An electron in a disc with a harmonic potential: local-energy bounds

In effective atomic units, H = −½∇² + 8r² acts in the 2D continuum region r < 1, with ψ = 0 at r = 1. States go as e^(imφ). Bound E, the lowest level with m = 0, from both sides. Levels are counted within that sector.

Bounds, including intermediate ones, are rounded outwards (lower ones down, upper ones up). Gaps and shortfalls come from the printed numbers.

Since 8r² ≥ 0, and the lowest level without it is at least 2.891, E ≥ 2.891.

Put r = x and write the radial function as f(x). On 0 < x < 1,
  Hf = [−x f″ − f′ + 16x³ f]/(2x).
The boundary condition is f(1) = 0. If f > 0 inside, E lies between the extremes of the local energy e = Hf/f (Barta). For e to stay finite, f needs f′(0) = 0 and f″(1) = −f′(1).

For f = a₀ + a₁x + a₂x² + a₃x³ that means a₁ = 0, a₀ + a₁ + a₂ + a₃ = 0 and a₁ + 4a₂ + 9a₃ = 0, so f = 5 − 9x² + 4x³ = (1 − x)(5 + 5x − 4x²). Then e = (18 + 40x² + 40x³ − 32x⁴)/(5 + 5x − 4x²), which is least near x = 0.14 and greatest at x = 1, so 3.35 ≤ E ≤ 11.

Degree 4 allows:
  f = (1 − x)(3 + 3x − 8x² + 4x³) = 3 − 11x² + 12x³ − 4x⁴,
  f′ = −22x + 36x² − 16x³,
  f″ = −22 + 72x − 48x²,
  2x·Hf = 44x − 108x² + 112x³ − 176x⁵ + 192x⁶ − 64x⁷,
  e = (22 − 32x + 24x² + 24x³ − 64x⁴ + 32x⁵)/(3 + 3x − 8x² + 4x³).
Expand both polynomials in x^j(1 − x)^(5 − j):
j | numerator | denominator | ratio
0 | 22 | 3 | 7.33
1 | 78 | 18 | 4.33
2 | 116 | 34 | 3.41
3 | 124 | 28 | 4.43
4 | 38 | 11 | 3.45
5 | 6 | 2 | 3.00
The denominators are positive, so f has no other zero and e is a weighted mean of the ratios. Rows 5 and 0, rounded outwards, prove 3.00 ≤ E ≤ 7.34.

Degree 8 does better:
  f = (1 − x)(5 + 5x − 6x² − 6x³ + 2x⁴ + 12x⁵ − 11x⁶ + 3x⁷) = 5 − 11x² + 8x⁴ + 10x⁵ − 23x⁶ + 14x⁷ − 3x⁸,
  f′ = −22x + 32x³ + 50x⁴ − 138x⁵ + 98x⁶ − 24x⁷,
  f″ = −22 + 96x² + 200x³ − 690x⁴ + 588x⁵ − 168x⁶,
  2x·Hf = 44x − 48x³ − 250x⁴ + 652x⁵ − 686x⁶ + 320x⁷ + 160x⁸ − 368x⁹ + 224x¹⁰ − 48x¹¹,
  e = (22 + 22x − 2x² − 127x³ + 199x⁴ − 144x⁵ + 16x⁶ + 96x⁷ − 88x⁸ + 24x⁹)/(5 + 5x − 6x² − 6x³ + 2x⁴ + 12x⁵ − 11x⁶ + 3x⁷).
Expand both polynomials in x^j(1 − x)^(9 − j):
j | numerator | denominator | ratio
0 | 22 | 5 | 4.400
1 | 220 | 50 | 4.400
2 | 966 | 214 | 4.514
3 | 2323 | 512 | 4.537
4 | 3399 | 750 | 4.532
5 | 3188 | 702 | 4.541
6 | 1900 | 427 | 4.450
7 | 731 | 166 | 4.404
8 | 169 | 38 | 4.447
9 | 18 | 4 | 4.500
Rows 0 and 5, rounded outwards, prove 4.400 ≤ E ≤ 4.542.

The next level in the sector is Δ ≈ 13.3 higher. Polynomials fitted to flatten e about a numerical solution's energy, checked exactly, give:
degree | lower | upper | gap/Δ | seconds
5 | 4.18 | 4.91 | 0.055 | 0.007
7 | 4.459 | 4.522 | 0.0047 | 0.01
9 | 4.4879 | 4.4898 | 1.4e-4 | 0.01
11 | 4.488799 | 4.488869 | 5.3e-6 | 0.02
14 | 4.48883398 | 4.48883426 | 2.1e-8 | 0.03

At E ≈ 4.489 the eigenfunction's series begins 1 − 2.24x² + 2.26x⁴, and f/5 begins 1 − 2.2x² + 1.6x⁴ + 2x⁵. The printed f of degree 8 has ⟨r⟩ ≈ 0.3847, against 0.3845 for the eigenfunction (both uncertified). Its bounds are 0.011 Δ apart, while its mean energy is only 1.6e-6 Δ above E (from unrounded values). The comparison bound falls short of the best upper bound by 0.12 Δ (potential's minimum).

Local-energy bounds on the same level with ∂ψ/∂r = −σψ at r = 1:
σ | lower | upper
0 | 3.291 | 3.292
1 | 3.600 | 3.601
10 | 4.235 | 4.236
∞ (ψ = 0) | 4.488 | 4.489